Ising model on the tetragonal lattice of chains, with J₁, J₂, J₃, J₄ and J₅

The infinite tetragonal lattice of chains consists of the integer points (x, y, z), with metric R² = 3x² + 3y² + z². Each site has a spin σ = ±1, and H = Σ J σᵢσⱼ, counting each pair once, with couplings labelled by symmetry class.

class | R² | example | pairs per site
1 | 1 | (0,0,0) to (0,0,1) | 1
2 | 3 | (0,0,0) to (1,0,0) | 2
3 | 4 | (0,0,0) to (1,0,1), Δz = ±1 | 4
4 | 6 | (0,0,0) to (1,1,0) | 2
5 | 7 | (0,0,0) to (1,0,2), Δz = ±2 | 4

Bound the ground-state energy per site, E₀, for (J₁, J₂, J₃, J₄, J₅) = (−20, 10, 5, 12, −14), (4, 1, 1, 2, 1), (−4, 3, 4, 4, −2), (12, −8, 4, −5, 4) and (−3, 1, −1, 1, −1).

With spatial averages C = ⟨σᵢσⱼ⟩, the energy per site is E = J₁C₁ + 2J₂C₂ + 4J₃C₃ + 2J₄C₄ + 4J₅C₅. An inequality that holds in every state of a small cluster can be averaged over all the cluster's symmetry images. That makes it a linear constraint on these moments in any configuration, periodic or not. Below, a, b, c, … are the values on a cluster's sites, in order, and brackets give the classes of their pairs. Each step adds a constraint that the last optimum violates, and minimizes E again. The steps were picked from a wider search, with the final certificate known.

For (−20, 10, 5, 12, −14), E = −20C₁ + 20C₂ + 20C₃ + 24C₄ − 56C₅. Term by term, E ≥ −140 at the moments (C₁, C₂, C₃, C₄, C₅) = (1, −1, −1, −1, 1).
On the triangle a (1,0,0), b (0,1,0), c (0,0,2) [ab in class 4; ac, bc in 5], ⟨(a+b−c)²⟩ = 3 + 2C₄ − 4C₅ ≥ 1, as the sum is odd, so L₁ = 1 + C₄ − 2C₅ ≥ 0. It was −2 at the last optimum; now linear programming gives E ≥ −92 at (1, −1, −1, 1, 1).
On the triangle a (0,0,0), b (0,0,1), c (1,0,2) [ab in 1; bc in 3; ac in 5], (b+c−a)² ≥ 1 gives L₂ = 1 − C₁ + C₃ − C₅ ≥ 0. It was −2; now E ≥ −64 at (1, −1, 0, −1, 0).
On (0,0,0), (1,0,0), (0,1,0) [ab, ac in 2; bc in 4], (a+b+c)² ≥ 1 gives L₃ = 1 + 2C₂ + C₄ ≥ 0. It was −2; now E ≥ −52 at (1, −1, 1, 1, 1).
The certificate is E + 52 = 18L₁ + 20L₂ + 6L₃ + 8(1 + C₂), in which no term is negative. From above, a search of periodic cells suggests σ = −1 only where 2x + 2y + z ≡ 0, 1 mod 4 (4-site cell). Per cell 2 of 4, 8 of 8, 8 of 16, 0 of 8 and 0 of 16 pairs are antiparallel, and the moments are (0, −1, 0, 1, 1), so E₀ = −52.
Relative to the ordering energy (a uniformly random configuration’s energy minus this one’s), 52, the gap went 169%, 77%, 23%, 0, and dropping one constraint reopens it to 54% (L₁), 77% (L₂) or 23% (L₃). The simpler choice of σ = −1 only where y ≡ 0 mod 2 (2-site cell) has moments (1, 0, 0, −1, 0), so the certificate's nonzero term is 1 + C₂ = 1, and it lies 8·1 = 8 above the lower bound.

For (4, 1, 1, 2, 1), E = 4C₁ + 2C₂ + 4C₃ + 4C₄ + 4C₅. With L₁ to L₃, E ≥ −16 at (−1, 0, −1, −1, −1).
On the sites of L₁, (a+b+c)² ≥ 1 gives L₄ = 1 + C₄ + 2C₅ ≥ 0. It was −2; now E ≥ −12 at (−1, 0, −1, −1, 0).
On (0,0,0), (1,0,0), (0,0,1) [ac in 1; ab in 2; bc in 3], (a+b+c)² ≥ 1 gives L₅ = 1 + C₁ + C₂ + C₃ ≥ 0. It was −1; now E ≥ −10 at (−1, 1, −1, −1, 0).
On the sites of L₃, (b+c−a)² ≥ 1 gives L₆ = 1 − 2C₂ + C₄ ≥ 0. It was −2; now E ≥ −8 at (−1, 0, 0, −1, 0).
The certificate is E + 8 = 2L₄ + 4L₅ + L₆ + (1 + C₄). Take σ = −1 only where y + z ≡ 0 mod 2 (2-site cell). Per cell 2 of 2, 2 of 4, 4 of 8, 4 of 4 and 4 of 8 pairs are antiparallel, which matches the optimum, so E₀ = −8.
Relative to the ordering energy, 8, the gap went 100%, 50%, 25%, 0, and dropping one constraint reopens it to 50% (L₄), 50% (L₅) or 25% (L₆). For general couplings the multipliers are 2J₅ on L₄, 4J₃ on L₅, 2J₃ − J₂ on L₆, J₁ − 4J₃ on (1 + C₁) and J₂ − 2J₃ + 2J₄ − 2J₅ on (1 + C₄). Varying J₂ alone, the proof holds for 0 ≤ J₂ ≤ 2.

For (−4, 3, 4, 4, −2), E = −4C₁ + 6C₂ + 16C₃ + 8C₄ − 8C₅. With L₁ to L₆, E ≥ −24 at (0, 0, −1, −1, 0).
On (1,0,0), (0,1,0), (0,0,1) [ac, bc in 3; ab in 4], (a+b+c)² ≥ 1 gives L₇ = 1 + 2C₃ + C₄ ≥ 0. It was −2; now E ≥ −15 at (0, −1/2, −1/2, 0, 1/2).
On a (0,0,−1), b (0,0,0), c (1,0,0), d (1,1,0), e (1,0,1), f (0,1,1) [ab, ce in 1; bc, cd in 2; ac, be, bf, de, df in 3; bd, ef in 4; ae, af in 5; ad, cf in a further class 5′, with R² = 7], ⟨(2b+c+d+e+f−a)²⟩ = 9 − 2C₁ + 6C₂ + 10C₃ + 6C₄ − 4C₅ ≥ 1, so L₈ = 4 − C₁ + 3C₂ + 5C₃ + 3C₄ − 2C₅ ≥ 0. It was −1; now E ≥ −66/5 at (−1/5, −1/5, −3/5, 1/5, 3/5).
On the sites of L₈, ⟨(b+c+d+2e+f−a)²⟩ = 9 + 2C₁ + 4C₂ + 10C₃ + 6C₄ − 6C₅ ≥ 1, so L₉ = 4 + C₁ + 2C₂ + 5C₃ + 3C₄ − 3C₅ ≥ 0. It was −4/5; now E ≥ −90/7 at (1/7, −1/7, −3/7, −1/7, 3/7).
On a (0,0,−1), b (0,0,0), c (1,0,0), d (0,1,0), e (1,1,0), f (1,0,1), g (0,1,1), add these lines, whose means follow the arrows:
  −2ab → −2C₁
  ce + de → 2C₂
  2(bf + bg + ef + eg) + ac + ad → 10C₃
  2(be + fg) → 4C₄
  −2(af + ag) → −4C₅
Over 2⁷ states the least sum is −6, so L₁₀ = 3 − C₁ + C₂ + 5C₃ + 2C₄ − 2C₅ ≥ 0. It was −4/7; now E ≥ −12 at (1, 0, 0, −1, 0).
The certificate is E + 12 = (1/2)L₁ + L₂ + (3/2)L₃ + 3L₁₀. Take σ = −1 only where y ≡ 0 mod 2 (2-site cell). Per cell 0 of 2, 2 of 4, 4 of 8, 4 of 4 and 4 of 8 pairs are antiparallel, which matches the optimum, so E₀ = −12.
Relative to the ordering energy, 12, the gap went 100%, 25%, 10%, 7.1%, 0, and dropping one constraint reopens it to 6.7% (L₁), 10% (L₂) or 7.1% (L₁₀). Dropping just L₃ costs nothing. For general couplings the multipliers are (2J₄ − J₂ − 2J₃ − 2J₅)/2 on L₁, (5J₂ + 2J₃ − 10J₄ − 10J₅)/3 on L₂, (7J₂ − 2J₃ − 2J₄ − 2J₅)/6 on L₃, (2J₃ + 2J₄ + 2J₅ − J₂)/3 on L₁₀ and (8J₄ + 8J₅ − 3J₁ − 4J₂ − 4J₃)/3 on (1 − C₁). Varying J₅ alone, the proof holds for −2 ≤ J₅ ≤ −17/10.

For (12, −8, 4, −5, 4), E = 12C₁ − 16C₂ + 16C₃ − 10C₄ + 16C₅. With L₁ to L₁₀, E ≥ −70 at (−1, 1, −1, 1, −1).
On the sites of L₂, (a+b+c)² ≥ 1 gives L₁₁ = 1 + C₁ + C₃ + C₅ ≥ 0. It was −2; now E ≥ −46 at (1, 1, −1, 1, −1).
On the sites of L₅, (b+c−a)² ≥ 1 gives L₁₂ = 1 − C₁ − C₂ + C₃ ≥ 0. It was −2; now E ≥ −42 at (0, 1, 0, 1, −1).
The certificate is E + 42 = 14L₁₁ + 2L₁₂ + 14(1 − C₂) + 10(1 − C₄) + 2(1 + C₅). Take σ = −1 only where z ≡ 0, 1 mod 4 (4-site cell). Per cell 2 of 4, 0 of 8, 8 of 16, 0 of 8 and 16 of 16 pairs are antiparallel, which matches the optimum, so E₀ = −42.
Relative to the ordering energy, 42, the gap went 67%, 9.5%, 0, and dropping one constraint reopens it to 67% (L₁₁) or 9.5% (L₁₂). As C₃ = (1/2)L₁₁ + (1/2)L₁₂ − (1/2)(1 − C₂) − (1/2)(1 + C₅), any configuration within ε of E₀ has −(1/4)ε ≤ C₃ ≤ (1/4)ε.

For (−3, 1, −1, 1, −1), E = −3C₁ + 2C₂ − 4C₃ + 2C₄ − 4C₅. With L₁ to L₁₂, E ≥ −11 at (1, −1, 1, 1, 1).
On the sites of L₅, (a+b−c)² ≥ 1 gives L₁₃ = 1 − C₁ + C₂ − C₃ ≥ 0. It was −2; now E ≥ −7 at (1, 1, 1, 1, 1).
The certificate is E + 7 = 2L₁ + 2L₁₃ + (1 − C₁) + 2(1 − C₃). Take σ = +1 everywhere. Per cell 0 of 1, 0 of 2, 0 of 4, 0 of 2 and 0 of 4 pairs are antiparallel, which matches the optimum, so E₀ = −7.
Relative to the ordering energy, 7, the gap went 57%, 0, and dropping one constraint reopens it to 43% (L₁) or 57% (L₁₃). For general couplings the multipliers are −2J₅ on L₁, 2J₄ + 2J₅ on L₆, 2J₂ + 4J₄ + 4J₅ on L₁₃, −J₁ − 2J₂ − 4J₄ − 4J₅ on (1 − C₁) and −2J₂ − 4J₃ − 4J₄ − 4J₅ on (1 − C₃). Varying J₂ alone, the proof holds for 0 ≤ J₂ ≤ 3/2.

The searches whose results were kept took 1 s.